Magnetization curves of an Ising model on the breathing kagome lattice, with J₁, J₂, J₄ and J₄′

The infinite breathing kagome lattice has sites (0,0), (2,0), (0,2), repeated with periods (5,0) and (0,5), with metric R² = x² + xy + y². Each site has a spin σ = ±1, and H = Σ J σᵢσⱼ, counting each pair once, with couplings labelled by symmetry class.

class | R² | example | pairs per site
1 | 4 | (0,0) to (2,0) | 1
2 | 9 | (−3,0) to (0,0) | 1
4 | 25 | (0,0) to (5,0) | 2
4′ | 25 | (0,2) to (5,2) | 1

Bound the least energy per site E₀ at each magnetization M from 0 to 1, for (J₁, J₂, J₄, J₄′) = (5, 2, −1, 2), (6, −2, 1, 1), (−4, 2, −1, 1), (4, 1, 1, −2) and (6, 1, 1, −1).

With spatial averages M = ⟨σ⟩ and C = ⟨σᵢσⱼ⟩, the energy per site is E = J₁C₁ + J₂C₂ + 2J₄C₄ + J₄′C₄′. An inequality that holds in every state of a small cluster can be averaged over all the cluster's symmetry images. That makes it a linear constraint on these moments in any configuration, periodic or not. Below, a, b, c, … are the values on a cluster's sites, in order, and brackets give the classes of their pairs. Coexisting domains of two structures attain the chord between their points (M, E). Kanamori's method proves a chord to be E₀ by writing E minus the chord as a sum of nonnegative terms.

For (5, 2, −1, 2), E = 5C₁ + 2C₂ − 2C₄ + 2C₄′. A search of periodic cells suggests these structures, with moments (M, C₁, C₂, C₄, C₄′):
I: σ = −1 only at (5,−3), (−3,0), (0,0), (2,0), (5,2), (0,5), with periods (10,0), (0,10) (12-site cell); (0, −1/3, −1/3, 0, −1); E = −13/3
II: σ = −1 only where 2x + y ≡ 0, 9 mod 10 (6-site cell); (1/3, −1/3, −1/3, 1/3, −1/3); E = −11/3
III: σ = +1 everywhere; (1, 1, 1, 1, 1); E = 7

On the pair a (0,2), b (5,2) [in class 4′], L₁ = ⟨(1−a)(1−b)⟩ = 1 − 2M + C₄′ ≥ 0.
On the equilateral triangle a (0,0), b (5,0), c (0,5) [ab, ac in class 4; bc in 4′], ⟨(b+c−a)²⟩ = 3 − 4C₄ + 2C₄′ ≥ 1, as the sum is odd, so L₂ = 1 − 2C₄ + C₄′ ≥ 0.
On (0,−3), (−3,0), (0,0) [all pairs in class 2], (a+b+c)² ≥ 1 gives L₃ = 1 + 3C₂ ≥ 0.
On (0,0), (2,0), (0,2) [all pairs in class 1], (a+b+c)² ≥ 1 gives L₄ = 1 + 3C₁ ≥ 0.
Chord I–II is exact, as E − (2M − 13/3) = L₁ + L₂ + (2/3)L₃ + (5/3)L₄ ≥ 0.
On (−3,0), (0,0) [in class 2], L₅ = ⟨(1−a)(1−b)⟩ = 1 − 2M + C₂ ≥ 0.
On (0,0), (2,0) [in class 1], L₆ = ⟨(1−a)(1−b)⟩ = 1 − 2M + C₁ ≥ 0.
Chord II–III is exact, as E − (16M − 9) = L₁ + L₂ + 2L₅ + 5L₆ ≥ 0.

So in a field, with energy E − hM, M = 0 for 0 < h < 2, M = 1/3 for 2 < h < 16 and M = 1 for h > 16. A linear program at fixed M also bounds E₀, starting from the range that the one-site moment leaves each term alone (Fréchet's inequalities). The table gives its bound at the M of I and II as larger clusters are admitted, and the worst gap there, relative to the 40/9 by which II beats a random arrangement with the same M, which has E = 7/9.

M | 0 | 1/3 | gap
each term alone (Fréchet) | −11 | −5 | 150%
plus L on ≤ 3 sites | −13/3 | −11/3 | 0

For (6, −2, 1, 1), E = 6C₁ − 2C₂ + 2C₄ + C₄′. The candidates are:
IV: σ = −1 only where y ≡ 0, 7 mod 10 (6-site cell); (0, −1/3, 1, −1/3, −1/3); E = −5
V: σ = −1 only where x − y ≡ 0 mod 3 (9-site cell); (1/3, −1/3, 1, −1/3, −1/3); E = −5
III: M = 1, E = 7

On the sites of L₂, (a+b+c)² ≥ 1 gives L₇ = 1 + 2C₄ + C₄′ ≥ 0.
Chord IV–V is exact, as E + 5 = 2L₄ + L₇ + 2(1 − C₂) ≥ 0.
On (0,0), (5,0) [in class 4], L₈ = ⟨(1−a)(1−b)⟩ = 1 − 2M + C₄ ≥ 0.
Chord V–III is exact, as E − (18M − 11) = L₁ + 6L₆ + 2L₈ + 2(1 − C₂) ≥ 0.
So M = 1/3 for 0 < h < 18 and M = 1 for h > 18.

For (−4, 2, −1, 1), E = −4C₁ + 2C₂ − 2C₄ + C₄′. The candidates are:
VI: σ = +1 only where x − y ≡ 0, 2, 13 mod 15 (9-site cell); (−1/3, 1, −1/3, −1/3, −1/3); E = −13/3
VII: σ = −1 only where x − y ≡ 0, 2, 13 mod 15 (9-site cell); (1/3, 1, −1/3, −1/3, −1/3); E = −13/3
III: M = 1, E = −3

On (−3,0), (0,0), (2,0) [bc in 1; ab in 2; ac in 4], (a+b−c)² ≥ 1 gives L₉ = 1 − C₁ + C₂ − C₄ ≥ 0.
On a (−5,2), b (−3,0), c (0,0), d (0,2) [ab, cd in 1; bc in 2; da in 4′], one of a = b, b = c, c = d, d ≠ a must fail. Their failure rates obey 2(1 − C₁)/2 + (1 − C₂)/2 + (1 + C₄′)/2 ≥ 1, or L₁₀ = 2 − 2C₁ − C₂ + C₄′ ≥ 0.
Chord VI–VII is exact, as E + 13/3 = (1/3)L₇ + (8/3)L₉ + (2/3)L₁₀ ≥ 0.
Chord VII–III is exact, as E − (2M − 5) = L₁ + 2L₉ + 2(1 − C₁) ≥ 0.
So M = 1/3 for 0 < h < 2 and M = 1 for h > 2. At M = 1/3 the linear program's bound, with Fréchet's inequalities always kept, drops from −13/3 to −17/3 without L₉. No other single L matters there.

For (4, 1, 1, −2), E = 4C₁ + C₂ + 2C₄ − 2C₄′. The candidates are:
VIII: σ = −1 only at (−3,0), (0,0), (0,2), (5,2), (−3,5), (5,5), with periods (10,0), (0,10) (12-site cell); (0, 0, 0, −1, 1); E = −4
IX: σ = −1 only at (0,0), (2,0), (5,2), (2,5), (5,5), with periods (10,0), (0,10) (12-site cell); (1/6, −1/3, 1/3, −2/3, 2/3); E = −11/3
X: σ = −1 only at (0,0), (0,2), (5,2), (5,5), with periods (10,0), (0,10) (12-site cell); (1/3, 0, 0, −1/3, 1); E = −8/3
XI: σ = −1 only where y ≡ 2 mod 10 (6-site cell); (2/3, 1/3, 1/3, 1/3, 1); E = 1/3
III: M = 1, E = 5

On a (0,−3), b (−3,0), c (2,0), d (0,2) [cd in 1; ab in 2; bc, da in 4], one of a = b, b ≠ c, c ≠ d, d ≠ a must fail. Their failure rates obey (1 − C₂)/2 + 2(1 + C₄)/2 + (1 + C₁)/2 ≥ 1, or L₁₁ = 2 + C₁ − C₂ + 2C₄ ≥ 0.
On a (0,−3), b (−5,0), c (0,0), d (0,2) [cd in 1; ac in 2; ab in a further class 3, with R² = 19; ad, bc in 4; bd in a further class 5, with R² = 39], ⟨(a+b+c+d−1)²⟩ = 5 − 8M + 2C₁ + 2C₂ + 4C₄ + 2C₃ + 2C₅ ≥ 1, so 2 − 4M + C₁ + C₂ + 2C₄ + C₃ + C₅ ≥ 0. On a (0,0), b (2,0), c (0,2), d (5,2), e (2,5) [ab, ac, bc in 1; de in 2; bd, ce in 3; be, cd in 4′; ad, ae in 5], ⟨(a+b+c−d−e)²⟩ = 5 + 6C₁ + 2C₂ − 4C₄′ − 4C₃ − 4C₅ ≥ 1, so 2 + 3C₁ + C₂ − 2C₄′ − 2C₃ − 2C₅ ≥ 0. Adding these two with weights 2 and 1 cancels C₃ and C₅ and leaves L₁₂ = 6 − 8M + 5C₁ + 3C₂ + 4C₄ − 2C₄′ ≥ 0.
On a (0,−5), b (−5,0), c (−3,0), d (0,0), e (2,0), f (−5,2), g (0,2), add these lines, whose means follow the arrows:
  2bf + bc + cf + de + dg + eg → 7C₁
  cd → C₂
  bd + ce → 2C₄
  −ab − 3fg → −4C₄′
  ae − bg → 0, in class 5
Over 2⁷ states the least sum is −6, so L₁₃ = 6 + 7C₁ + C₂ + 2C₄ − 4C₄′ ≥ 0.
Chord VIII–IX is exact, as E − (2M − 4) = (1/8)L₁₁ + (1/4)L₁₂ + (3/8)L₁₃ ≥ 0.
On a (5,2), b (2,5), c (2,0), d (0,2) [cd in 1; ab in 2; bc, da in 4′], one of a = b, b = c, c ≠ d, d = a must fail. Their failure rates obey (1 − C₂)/2 + 2(1 − C₄′)/2 + (1 + C₁)/2 ≥ 1, or L₁₄ = 2 + C₁ − C₂ − 2C₄′ ≥ 0.
On the sites of L₁₃, add:
  −(f + g) − 2(b + c + d + e) → −10M
  2bf + bc + cf + de + dg + eg → 7C₁
  cd → C₂
  bd + ce → 2C₄
  −ab − 2fg → −3C₄′
  ae − bg → 0, in class 5
Over 2⁷ states the least sum is −7, so L₁₅ = 7 − 10M + 7C₁ + C₂ + 2C₄ − 3C₄′ ≥ 0.
Chord IX–X is exact, as E − (6M − 14/3) = (1/6)L₈ + (7/24)L₁₂ + (5/24)L₁₄ + (1/3)L₁₅ ≥ 0.
On a (0,−5), b (2,−5), c (0,−3), d (−5,0), e (−3,0), f (0,0), g (2,0), k (−5,2), l (0,2), add:
  −3(a + b + d + g + k + l) − 6(c + e + f) → −36M
  2(ab + ac + bc + de + dk + ek + fg + fl + gl) → 18C₁
  2(ce + cf + ef) → 6C₂
  af + be + ck + cl + df + eg → 6C₄
  −2(ad + bg + kl) → −6C₄′
Over 2⁹ states the least sum is −20, so L₁₆ = 10 − 18M + 9C₁ + 3C₂ + 3C₄ − 3C₄′ ≥ 0.
Chord X–XI is exact, as E − (9M − 17/3) = (3/4)L₈ + (1/4)L₁₄ + (5/12)L₁₆ + (1/4)(1 − C₄′) ≥ 0.
Chord XI–III is exact, as E − (14M − 9) = L₅ + 4L₆ + 2L₈ + 2(1 − C₄′) ≥ 0.
So M = 0 for 0 < h < 2, M = 1/6 for 2 < h < 6, M = 1/3 for 6 < h < 9, M = 2/3 for 9 < h < 14 and M = 1 for h > 14. At M = 0 the linear program's bound drops from −4 to −29/7 without L₁₂ and −13/3 without L₁₃. No other single L matters there.

For (6, 1, 1, −1), E = 6C₁ + C₂ + 2C₄ − C₄′. The candidates are:
XII: σ = +1 only at (0,−3), (5,−3), (−3,0), (0,0), (−3,5), with periods (10,0), (0,10) (12-site cell); (−1/6, −1/3, 1/3, −2/3, 2/3); E = −11/3
IX: M = 1/6, E = −11/3
XIII: σ = −1 only where x − y ≡ 0, 7, 8 mod 15 (9-site cell); (1/3, −1/3, −1/3, −1/3, −1/3); E = −8/3
XI: M = 2/3, E = 2
III: M = 1, E = 8

On a (0,0), b (2,0), c (5,0), d (7,0), e (0,2), f (5,2), g (0,5), k (2,5), l (0,7), add:
  ab + ae + be + cd + cf + df + gk + gl + kl → 9C₁
  bc + eg + fk → 3C₂
  ac + ag + bd + dk + el + fl → 6C₄
Over 2⁹ states the least sum is −6, so L₁₇ = 2 + 3C₁ + C₂ + 2C₄ ≥ 0.
Chord XII–IX is exact, as E + 11/3 = (2/3)L₄ + (1/4)L₁₃ + (3/4)L₁₇ ≥ 0.
On a (0,−5), b (−5,0), c (−3,0), d (0,0), e (2,0), f (0,2) [bc, de, df, ef in 1; cd in 2; ac, cf in 3; ad, bd, ce in 4; ab in 4′; ae, bf in 5; af, be in a further class 6′, with R² = 49], ⟨(b+c+d+e+f−a−1)²⟩ = 7 − 8M + 8C₁ + 2C₂ + 2C₄ − 2C₄′ ≥ 1, so L₁₈ = 3 − 4M + 4C₁ + C₂ + C₄ − C₄′ ≥ 0.
Chord IX–XIII is exact, as E − (6M − 14/3) = (2/3)L₄ + L₈ + L₁₈ ≥ 0.
Chord XIII–XI is exact, as E − (14M − 22/3) = 3L₆ + L₈ + (1/3)L₁₆ ≥ 0.
Chord XI–III is exact, as E − (18M − 10) = L₅ + 6L₆ + 2L₈ + (1 − C₄′) ≥ 0.
So M = 1/6 for 0 < h < 6, M = 1/3 for 6 < h < 14, M = 2/3 for 14 < h < 18 and M = 1 for h > 18. At M = 1/6 the linear program's bound drops from −11/3 to −4 without L₄. No other single L matters there.

The searches whose results were kept took 1 s.